Weighted clusters for a compass-type model on the frustrated bilayer honeycomb lattice, K = (−0.5, −1, −0.8)

Spins 1/2 with Pauli matrices σ = (X, Y, Z) sit on the infinite frustrated bilayer honeycomb lattice. Its 2D cell has four sites (A1 to A4), and A3(−1,0) is A3 shifted by (−1,0) cells. Each cell's 14 bonds form three symmetry classes:
class 1, K₁ = −0.5: x-bonds A1–A3, A1–A3(−1,0), A1–A3(0,−1), A2–A4, A2–A4(1,0), A2–A4(0,1) (in a layer, making separate nets)
class 2, K₂ = −1: x-bonds A1–A4, A2–A3 (rungs, making dimers)
class 3, K₃ = −0.8: y-bonds A1–A2, A1–A2(−1,0), A1–A2(0,−1); z-bonds A3–A4, A3–A4(1,0), A3–A4(0,1) (diagonals between the layers, making separate nets)
H = Σ K σᵞᵢσᵞⱼ counts each bond once. Here γ is the bond's own axis. Bound the ground-state energy per site, e.

Bounds are rounded outwards (lower ones down, upper ones up), and a tiny safety margin can shift even round values. Gaps and percentages come from the printed numbers.

Let k₁, k₂, k₃ be the means of ⟨σᵞσᵞ⟩ over each class. Then e = −0.75 k₁ − 0.5 k₂ − 1.2 k₃. A symmetry that permutes the bonds' axes permutes X, Y and Z with them, by a rotation that includes time reversal if the permutation is odd. A site's half of its bonds splits by axis into anticommuting sums, with norms (1.25, 1.2) at A1. Their squares add, so e ≥ −√(1.25² + 1.2²) ≥ −1.7328.

Any state bounds e from above. These repeat a unit along the given cell vectors, perhaps with commuting or disjoint gates on top, so that interval arithmetic can evaluate them on the infinite lattice.
optimized unit | repeated by | e ≤
four unentangled spins | (1,0) (0,1) | −1.25 + 10⁻⁶
four spins with 14 commuting gates exp(−iθSᶻSᶻ), one a bond, in local axes | (1,0) (0,1) | −1.3435
one 16-site cluster | (2,0) (0,2) | −1.3164
one 16-site cluster joined by four 3-site gates | (2,0) (0,2) | −1.3485

For Anderson's cluster bound, spread one cell's total couplings, −3 for k₁, −2 for k₂ and −4.8 for k₃, over the matching terms in a cluster, to make an operator W. Averaged over its symmetry copies, ⟨W⟩ = 4e in the ground state, so e ≥ λ/4 for its lowest eigenvalue λ. The weights can be tuned, and other terms added with weights that cancel over equivalent places, since neither changes that average. These are six of 45 clusters tried with tuned weights, each the best trade-off of bound and simplicity in its size range, except IV, picked as a weaker contrast:
I, A1 with four of its seven neighbours: A1, A4, A3(−1,0), A3(0,−1), A2
II, A1 with six of its seven neighbours: A1, A3, A4, A3(−1,0), A3(0,−1), A2(−1,0), A2(0,−1)
III, A1 with six of its seven neighbours and two further sites: A1, A3, A4, A3(−1,0), A3(0,−1), A2(−1,0), A2(0,−1), A1(1,−1), A1(−1,1)
IV, a class-3 bond with eight of its ten neighbours: A1, A2, A1(1,0), A1(0,1), A2(−1,0), A2(0,−1), A3(−1,0), A3(0,−1), A4(1,0), A4(0,1)
V, A1 with six of its seven neighbours and four further sites: A1, A3, A4, A3(−1,0), A3(0,−1), A2(−1,0), A2(0,−1), A1(1,−1), A1(−1,1), A4(1,−1), A4(−1,1)
VI, A1 with its seven neighbours and five further sites: A1, A3, A4, A2, A3(−1,0), A3(0,−1), A2(−1,0), A2(0,−1), A1(−1,0), A1(0,−1), A4(−1,0), A4(0,−1), A3(−1,−1)

The table has certified lower bounds on e, with the number of free weights in brackets. The gap is from a row's best bound to the best trial state's energy, relative to that energy's magnitude, 1.3485.
cluster | sites | bonds by class | equal weights | tuned weights | added pair terms | added four-site terms | gap | seconds
I | 5 | 3+1+3 | −1.5659 | −1.5579 (2) | −1.5075 (9) | −1.5038 (17) | 12% | 0.1
II | 7 | 5+3+5 | −1.4775 | −1.4577 (5) | −1.4471 (27) | not run | 7.3% | 0.5
III | 9 | 7+3+7 | −1.4667 | −1.4366 (7) | −1.4133 (41) | not run | 4.8% | 0.9
IV | 10 | 4+4+5 | −1.5735 | −1.5718 (1) | −1.4569 (23) | not run | 8.0% | 0.9
V | 11 | 9+5+9 | −1.4497 | −1.4162 (10) | −1.3958 (66) | not run | 3.5% | 27
VI | 13 | 12+6+12 | −1.4297 | −1.3984 (15) | not run | not run | 3.7% | 17
On V, tuned weights close 33% of the gap from −1.4497 and added pair terms 20%. The 9 sites of III beat the 10 of IV by 0.0436.

Number the sites of VI from 1 to 13. Each row's terms share its weight evenly.
for | terms | equal weight | mean in a ground state of that W | tuned weight
k₁ | 1–2 | −0.25 | 0.792 | −0.29
k₁ | 1–5, 1–6 | −0.5 | 0.727 | −0.96
k₁ | 3–4 | −0.25 | 0.787 | −0.28
k₁ | 3–7, 3–8 | −0.5 | 0.733 | −0.92
k₁ | 5–9, 6–10 | −0.5 | 0.802 | −0.12
k₁ | 7–11, 8–12 | −0.5 | 0.739 | −0.37
k₁ | 9–13, 10–13 | −0.5 | 0.719 | −0.06
k₂ | 1–3 | −1/3 | 0.746 | −1.14
k₂ | 2–4 | −1/3 | 0.862 | −0.05
k₂ | 5–7, 6–8 | −2/3 | 0.778 | −0.73
k₂ | 9–11, 10–12 | −2/3 | 0.771 | −0.08
k₃ | 1–4 | −0.4 | 0.367 | −0.5
k₃ | 1–7, 1–8 | −0.8 | 0.337 | −1.41
k₃ | 2–3 | −0.4 | 0.368 | −0.5
k₃ | 3–5, 3–6 | −0.8 | 0.359 | −1.32
k₃ | 5–11, 6–12 | −0.8 | 0.430 | −0.47
k₃ | 7–9, 8–10 | −0.8 | 0.386 | −0.49
k₃ | 11–13, 12–13 | −0.8 | 0.490 | −0.11
Equal weights let k₃ be 0.337 on 1–7 but 0.490 on the equivalent 11–13. Tuning gives these two terms the weights −0.71 and −0.055, and both means become 0.394 in a mixture of the tuned W's lowest states. With these rounded weights, interval Cholesky factorization proves W ≥ −5.5934, so e ≥ −1.3984.

The best lower bound is the table's entry for V with added pair terms, whose certificate isn't printed. So −1.3958 ≤ e ≤ −1.3485, which is 0.0985 to 0.1458 below the unentangled state's −1.25. Diagonalizing 16 sites with periods (2,−2) (1,1) gives an uncertified −1.3713.
uncertified mean | optimum of cluster V | best trial state | difference × coefficient in e
k₁ | 0.6822 | 0.9157 | −0.1751
k₂ | 0.7021 | 0.9173 | −0.1076
k₃ | 0.4441 | 0.1692 | 0.3299
The last column adds up to 0.0472, which differs from cluster V's gap of 0.0473 owing to rounding.

Retuning cluster V, without added terms, at other values of K₃ gives these bounds, beside its uncertified means:
K₃ | e ≥ | k₁ | k₂ | k₃
−1.4 | −2.1664 | 0.11 | 0.15 | 0.96
−1.2 | −1.8822 | 0.14 | 0.19 | 0.93
−1 | −1.6130 | 0.26 | 0.31 | 0.84
−0.6 | −1.3286 | 0.91 | 0.92 | 0.20
−0.4 | −1.2821 | 0.97 | 0.97 | 0.11
0 | −1.2501 | 1.00 | 1.00 | 0.00
Used as a trial state at another K₃, the original ground state has energy e + (1.5 k₃)(K₃ + 0.8), which can't be below that row's bound. Since e ≤ −1.3485, K₃ = −0.4 gives k₃ ≥ (−1.2821 + 1.3485)/0.6 ≥ 0.110 and K₃ = −1 gives k₃ ≤ (−1.6130 + 1.3485)/(−0.3) ≤ 0.882.